Error bounds on the dipole moment μ_z of H₃BF⁻

H₃BF⁻ has B–F in that order along the threefold axis z, and one H in the yz plane. It has B–H = 1.26 Å, B–F = 1.44 Å and ∠HBF = 111°. Ĥ is the Coulomb Hamiltonian of 14 electrons (4 more are frozen) in 10 orbitals: 3a₁² 4a₁² 1e⁴ 5a₁² 2e⁴ of Hartree–Fock (RHF) in aug-cc-pVDZ, and the lowest 3 of the 4 virtual combinations closest to the STO-3G space. Its rounded integrals define a finite-basis problem, not the continuum one. Energies are in mEh, with totals counted from E(RHF) = −125.912 Eh. The Fock levels are 3a₁ −1307 (89% on F), 4a₁ −502 (53% on F), 1e −395 (87% on F), 5a₁ −353 (38% on H), 2e −183 (60% on H), 6a₁ 800 (77% on B) and 3e 871 (61% on B). Percentages are uncertified weights of orbitals on sets of like atoms and, below, of vectors in excitations i → a of the RHF determinant (only the largest are listed).

ψ is the lowest of 2528 ¹A′ states (in Cs), and A is the dipole moment μ_z, Σqz over all charges q, about the centre of nuclear charge (in D). Operators are projected on these states. Enclose ⟨A⟩ in ψ from the means E, a and standard deviations σ, Δ of Ĥ, A in trial states φ: configuration interaction truncated by excitation rank. A sharp floor under the second level may be used. Bounds are rounded outwards. Widths are taken from the printed bounds; other table entries, intermediate steps and diagnostics use unrounded values.

As an exception, ratios quoted in the text come from the printed numbers. Bounds on sin θ and the margin after ± are rounded up, and the worst-case cos θ down.

The one-electron matrix of A has the rounded eigenvalues −5.19, −3.62 (×2), −2.25, 1.65, 3.09 (×2), 5.7 (×2), 5.92, and the frozen electrons add −0.72. Filling the unrounded ones from either end with 7 pairs gives A₋ = −14.4 ≤ A ≤ A₊ = 45.1. Shell by shell, RHF gives −0.719 (frozen electrons) − 2×3.275 (3a₁) − 2×0.479 (4a₁) − 4×2.894 (1e) + 2×2.448 (5a₁) + 4×4.264 (2e) ≈ 2.15. The determinant's Δ² = 2×2.25² (5a₁ → 6a₁) + 4×1.38² (2e → 3e) + 4×0.418² (1e → 3e) + 2×0.550² (4a₁ → 6a₁) + … ≈ 4.38², and its σ² = 248² is 28% 2e² → 3e², 8.5% 4a₁ 1e → 6a₁ 3e and 8.0% 5a₁² → 6a₁². The second ¹A′ level (87% 2e → 6a₁), rounded down, is β = 566. A verified Cholesky factorization of Ĥ − β plus a rank-one term proves that only ψ lies below it (this step needs the whole matrix, and is not timed below).

Write ψ = φ cos θ + χ sin θ, with χ ⊥ φ. Any admixture of levels above β adds to the spread of φ's energy, so (Temple, Eckart) tan θ ≤ σ/(β − E), which for CISD is 51.25/(566 + 30.9): at worst, sin θ = 0.0856 and cos θ = 0.9963. If B ⪰ 0 has mean b in φ, Cauchy–Schwarz gives ⟨B⟩ ≥ ⟨ψ|B|φ⟩²/b ≥ (b cos θ − Δ sin θ)²/b for a positive bracket (Weinhold). Here a = 2.25 and Δ = 4.212. For B = A + 14.4 the bracket is 16.65×0.9963 − 4.212×0.0856 = 16.23, so ⟨A⟩ ≥ −14.4 + 16.23²/16.65 ≈ 1.4. For B = 45.1 − A the bracket is 42.85×0.9963 − 4.212×0.0856 = 42.33, so ⟨A⟩ ≤ 45.1 − 42.33²/42.85 ≈ 3.3. Without Δ, the bound a ± (A₊ − A₋) sin θ = 2.25 ± 5.10 is 5.4 times as wide.

The same steps for each trial state, with the milliseconds taken to find it, give:
φ | dimension | ms | E | σ | a | Δ | sin θ ≤ | lower | upper
RHF | 1 | <0.1 | 0.0 | 248 | 2.15 | 4.38 | 0.402 | −3.6 | 12.3
CISD | 136 | 0.8 | −30.9 | 51.3 | 2.25 | 4.21 | 0.0856 | 1.4 | 3.3
CISDT | 604 | 13 | −31.3 | 32.4 | 2.25 | 4.19 | 0.0542 | 1.7 | 2.9
CISDTQ | 1528 | 240 | −31.6 | 4.77 | 2.25 | 4.19 | 0.00798 | 2.18 | 2.33
CISDTQ5 | 2268 | 780 | −31.6 | 1.63 | 2.251 | 4.19 | 0.00274 | 2.227 | 2.274

The RHF value, 2.1475, is first excluded by CISDTQ, and CISDTQ5 proves that correlation in this space raises ⟨A⟩ by 0.079 to 0.127 D. ⟨A⟩ is positive, as CISD is the first to prove. The width at CISDTQ5 is 45% of 0.104, the distance from RHF's 2.147 to the uncertified true 2.251.

Diagonalization (uncertified) gives E₀ = −31.59 and ⟨A⟩ = 2.2506, and locates the slack. For some of the trial states, the table compares the bound on sin θ that an exact E₀ would allow with the true value, and then shows what the error χ is made of and how much it changes ⟨A⟩:
φ | E − E₀ | Eckart's √((E − E₀)/(β − E₀)) | true sin θ | χ | unsigned cosine of χ and (A − a)φ | linear term, sin 2θ ⟨χ, Aφ⟩ | ⟨A⟩ − a
CISD | 0.70 | 0.035 | 0.015 | 57% triples | 0.021 | −0.0026 | −0.0011
CISDT | 0.28 | 0.022 | 0.0090 | 96% quadruples | 0.00055 | 4.2×10⁻⁵ | 0.00021
CISDTQ | 0.0041 | 0.0027 | 0.00090 | 87% 5-fold excitations | 0.00084 | 6.3×10⁻⁶ | 1.3×10⁻⁵
CISDTQ5 | 0.00048 | 0.00090 | 0.00030 | 99% 6-fold excitations | 0.0012 | −2.9×10⁻⁶ | −2.8×10⁻⁶

At CISDT, the bound on sin θ is 6.0 times the truth: it allows for an error only 598 above E₀, while the root-mean-square excitation is 3610. For CISDT, (A − a)φ is 96% singles and χ mainly quadruples, and taking the two as parallel overstates the linear term 1800-fold.

With CISDTQ5's sin θ ≤ 0.00274, other observables are bounded too:
observable | range | RHF | a | Δ | lower | upper
kinetic energy, ½Σp² over the 14 active electrons (in Eh) | [19.8, 39.4] | 29.485 | 29.440 | 2.55 | 29.426 | 29.455
electric field gradient at B, Σq(3z² − r²)/r⁵ over all other charges q, about that nucleus (in a.u.) | [−2.26, 3.04] | 0.1455 | 0.1439 | 0.664 | 0.1402 | 0.1476

Varying B–H, with new orbitals, CISDTQ5 gives:
B–H | β − E | σ | sin θ ≤ | range | a | Δ | lower | upper
1.10 Å | 606 | 1.53 | 0.00253 | [−14.1, 44.5] | 1.743 | 4.12 | 1.722 | 1.765
1.26 Å | 598 | 1.63 | 0.00274 | [−14.4, 45.1] | 2.251 | 4.19 | 2.227 | 2.274
1.50 Å | 548 | 4.49 | 0.00820 | [−7.1, 53.6] | 2.80 | 2.99 | 2.74 | 2.85
1.70 Å | 420 | 5.62 | 0.0134 | [−7.7, 54.6] | 3.37 | 3.17 | 3.28 | 3.47
2.00 Å | 282 | 6.98 | 0.0248 | [−8.7, 56] | 4.16 | 3.38 | 3.98 | 4.36

So ⟨A⟩ rises at each step from 1.10 Å to 2.00 Å.